Two equal rooms joined by three doors

The hard box 0 < x < 6, 0 < y < 7 has a thin hard wall at x = 3, open for 0 < y < 2, 3 < y < 4 and 5 < y < 6. Bound the lowest levels of the continuum −∇².

Bounds, including those on the lowest level's shift, are rounded outwards (lower ones down, upper ones up). Gaps and the shift come from the printed numbers.

Without the wall, the first levels are 85π²/1764 = 0.4756 and 193π²/1764 = 1.080. With the doors shut, the first is 58π²/441 = 1.298. At energy E, the mode sin qy with q = mπ/7 has κ = √(q² − E), and with unit value at the wall and zero at both ends, its slope drops there by D = 2κ coth 3κ.

Weinstein's method lowers the levels by relaxing ψ = 0 on the wall to the single condition ∫gψ dy = 0. Take g = 12 on (2, 2.25), 6 on (2.25, 2.75), 12 on (2.75, 3), 11 on (4, 4.25), 5 on (4.25, 4.75), 8 on (4.75, 5), 6 on (6, 6.25) and 1 on (6.25, 7), so that G = ∫g sin qy dy = [12 cos(2q) − 6 cos(9q/4) + 6 cos(11q/4) − 12 cos(3q) + 11 cos(4q) − 6 cos(17q/4) + 3 cos(19q/4) − 8 cos(5q) + 6 cos(6q) − 5 cos(25q/4) − cos(7q)]/q. At E = 1.07:

m | κ | D | G | G²/D ≤
1 | 0.93198i | −5.176 | 15.242 | −44.88
2 | 0.51412i | 0.02925 | 0.161 | 0.89
3 | 0.8618 | 1.743 | −1.910 | 2.10
4 | 1.467 | 2.935 | −3.233 | 3.57
5 | 1.9914 | 3.983 | −5.365 | 7.23
6 | 2.486 | 4.972 | −1.651 | 0.55
7 | 2.9664 | 5.933 | 10.063 | 17.07
8 | 3.438 | 6.876 | 0.413 | 0.03
9 | 3.9045 | 7.809 | −3.853 | 1.91
10 | 4.367 | 8.734 | 0.147 | 0.01

The later terms add at most 7.27, for a total of at most −4.25. A negative total means that the constraint removes the one level below E, so λ₁ ≥ 1.07. From above, let ψ solve −∇²ψ = Eψ in each room. Across the doors it is piecewise linear, with 0 at the ends and 5 at 1, 6 at 1.5, 6 at 3.5 and 3 at 5.5. Its transform is F = [3 sin(q) + 14 sin(3q/2) − 12 sin(2q) − 12 sin(3q) + 24 sin(7q/2) − 12 sin(4q) − 6 sin(5q) + 12 sin(11q/2) − 6 sin(6q)]/q². At E = 1.15:

m | κ | D | F | F²D ≤
1 | 0.97395i | −8.721 | 7.139 | −444.4
2 | 0.5868i | −0.2252 | 3.893 | −3.4
3 | 0.8141 | 1.653 | 4.112 | 28.0
4 | 1.4397 | 2.880 | 3.800 | 41.6
5 | 1.971 | 3.942 | 4.568 | 82.3
6 | 2.470 | 4.940 | 0.970 | 4.7
7 | 2.953 | 5.906 | −5.066 | 151.6
8 | 3.4265 | 6.853 | −0.788 | 4.3
9 | 3.894 | 7.788 | 0.823 | 5.3
10 | 4.358 | 8.716 | −0.522 | 2.4

The later terms add at most 121.2, for a total of at most −6.4. This has the sign of ∫|∇ψ|² − Eψ², so λ₁ ≤ 1.15. With several functions of each kind the sums become matrices, whose negative eigenvalues count the levels. The first row below starts afresh, with a constant g on each piece of wall and a single hat function in each door, and later rows subdivide these, most finely near the wall's tips. Levels that the first row already fixes to within 0.05% are left out.

functions g, ψ | λ₁ | λ₃ | λ₅ | λ₁'s gap/shift | time
3, 3 | 1.073 to 1.164 | 1.53 to 1.69 | 2.25 to 2.56 | 48% | 80 ms
11, 9 | 1.092 to 1.126 | 1.597 to 1.635 | 2.456 to 2.512 | 18% | 0.1 s
22, 20 | 1.1033 to 1.1119 | 1.609 to 1.620 | 2.475 to 2.489 | 4.5% | 0.2 s
49, 47 | 1.10706 to 1.10776 | 1.613 to 1.615 | 2.480 to 2.483 | 0.37% | 0.5 s

The shift of λ₁ from the shut room is 0.1902 to 0.1910, and the table divides by the first. This shift is also the splitting from the lowest odd state, since that ignores the doors.